Five bosons on Haldane's sphere at 2l = 16 with Gaussian repulsion

N = 5 bosons share the 17 orbitals of one Landau level on a sphere, a finite shell with l = 8. That is the value 2l = 4 N − 4 of Laughlin's ν = 1/4 state. With n_m the number of pairs of angular momentum 2l − m (m even), and Haldane's pseudopotentials V_m as coefficients,
H = 0.699 n₀ + 0.354 n₂ + 0.189 n₄ + 0.107 n₆ + 0.065 n₈ + 0.043 n₁₀ + 0.032 n₁₂ + 0.026 n₁₄ + 0.023 n₁₆.
These are the rounded values for exp(−r²/8) in the n = 0 Landau level, with r the chord in magnetic lengths ℓ and radius √8. There is no neutralizing background. Bound the ground-state energy E.

Bounds are rounded outwards (lower ones down, upper ones up), and the certificate's constant down. Gaps come from the printed numbers, and the shares of the excess are rounded to sum to 100%.

The 9 numbers n_m ≥ 0 sum to 10. Spread evenly over the pair states they give 2.772, the mean energy of all 20,349 states. The occupations 10001000002000001 of the L_z orbitals give E ≤ 1.946. An unrestricted condensate (0.2 s) gives E ≤ 2.455. The best vector in 649 occupation states (20 ms) gives E ≤ 1.238. Gaps to the best upper bound are given as shares of the 1.534 gained below that mean.

Minimizing ⟨H⟩ over mean n_m, under conditions that every state obeys, bounds E from below. The rank-k density multipole has the square G_k = 5 + 2 Σ R_k(m) n_m ≥ 0, where the 6j symbol in R_k(m) = 17(−1)^m{8 8 16−m; 8 8 k} makes it a polynomial in x = (16 − m)(17 − m)/144 − 1: R₁ = x, R₂ = (144 x² + x − 48)/95.
With G₁ alone, the minimum 1.047 has n₆ = 180/19 and n₈ = 10/19, where R₁ ≈ −0.236, −0.500 and G₁ = 0. Dually, with rounded multipliers, every V_m ≥ 0.1445 + 0.1592 R₁, and Σ R_k n_m ≥ −2.5, so E ≥ 10·0.1445 − 2.5·0.1592 ≥ 1.047.
With G₁ and G₂ alone, the minimum 1.186 has n₄ ≈ 2.81, n₆ ≈ 5.83 and n₁₆ ≈ 1.36, where R₂ ≈ −0.494, −0.423, 1.000 and G₁ = G₂ = 0. Dually, again with rounded multipliers, every V_m ≥ 0.2100 + 0.2764 R₁ + 0.0894 R₂, so E ≥ 10·0.2100 − 2.5·0.3658 ≥ 1.185.
With G₁, …, G₅ alone, the minimum 1.187 has n₄ ≈ 2.84, n₆ ≈ 5.76, n₁₂ ≈ 0.130 and n₁₆ ≈ 1.26, where R₅ ≈ 0.224, −0.331, 0.281, −1.000 and G₁ = G₂ = G₅ = 0.
Each row gives the bound, and the multipole that its minimum violates most, both from unrounded n_m.
conditions | E ≥ | gap | worst multipole | time
G_k, k ≤ 1 | 1.047 | 12% | G₂ = −3.2 | <1 ms
G_k, k ≤ 2 | 1.186 | 3.4% | G₅ = −0.32 | <1 ms
G_k, k ≤ 3 | 1.186 | 3.4% | G₅ = −0.32 | <1 ms
G_k, k ≤ 4 | 1.186 | 3.4% | G₅ = −0.32 | <1 ms
G_k, k ≤ 5 | 1.187 | 3.3% | all ≥ 0 | <1 ms
Onsager's choice, subtracting the potential's own multipole expansion, gives 1.021 (gap 14%).

A rounded certificate for the full linear program subtracts
0.1341 G₁ + 0.0435 G₂ + 0.0022 G₅
from H, leaving the constant −0.89900 and pair energies ≥ 0.20860. So E ≥ 10·0.20860 − 0.89900 ≥ 1.187. The best trial state's excess of 0.051 over that sits, by unrounded values, in G₂ (66%), G₅ (24%) and n₈ (6%), with the other 4% in smaller terms.

In all, 1.187 ≤ E ≤ 1.238.

The mean n_m at each optimum, and the structure factor from all the unrounded n_m (uncertified):
m | x | spread evenly | linear program | best trial
0 | 0.89 | 2.16 | 0 | 2×10⁻⁵
2 | 0.46 | 1.90 | 0 | 0.02
4 | 0.08 | 1.63 | 2.84 | 4.44
6 | −0.24 | 1.37 | 5.76 | 2.28
8 | −0.50 | 1.11 | 0 | 1.17
10 | −0.71 | 0.85 | 0 | 0.74
12 | −0.86 | 0.59 | 0.13 | 0.68
14 | −0.96 | 0.33 | 0 | 0.54
16 | −1.00 | 0.07 | 1.26 | 0.12
G_k/5 for k = 1, …, 12, linear program: 0, 0, 1.04, 2.39, 0, 1.03, 0.90, 1.61, 0.13, 1.63, 1.31, 2.42.
Best trial: 0.00, 0.15, 1.00, 1.73, 1.08, 0.66, 0.66, 0.99, 1.34, 1.51, 1.53, 1.45.

Adding ⟨H⟩ ≤ 1.238 and extremizing each quantity proves that every ground state has ⟨n₀⟩ ≤ 0.27, ⟨n₂⟩ ≤ 1.23, 3.47 ≤ ⟨G₄⟩ ≤ 13.16 and G₁ ≤ 0.374. As L(L + 1) = 72 G₁, its angular momentum is L ≤ 4, out of a possible 40.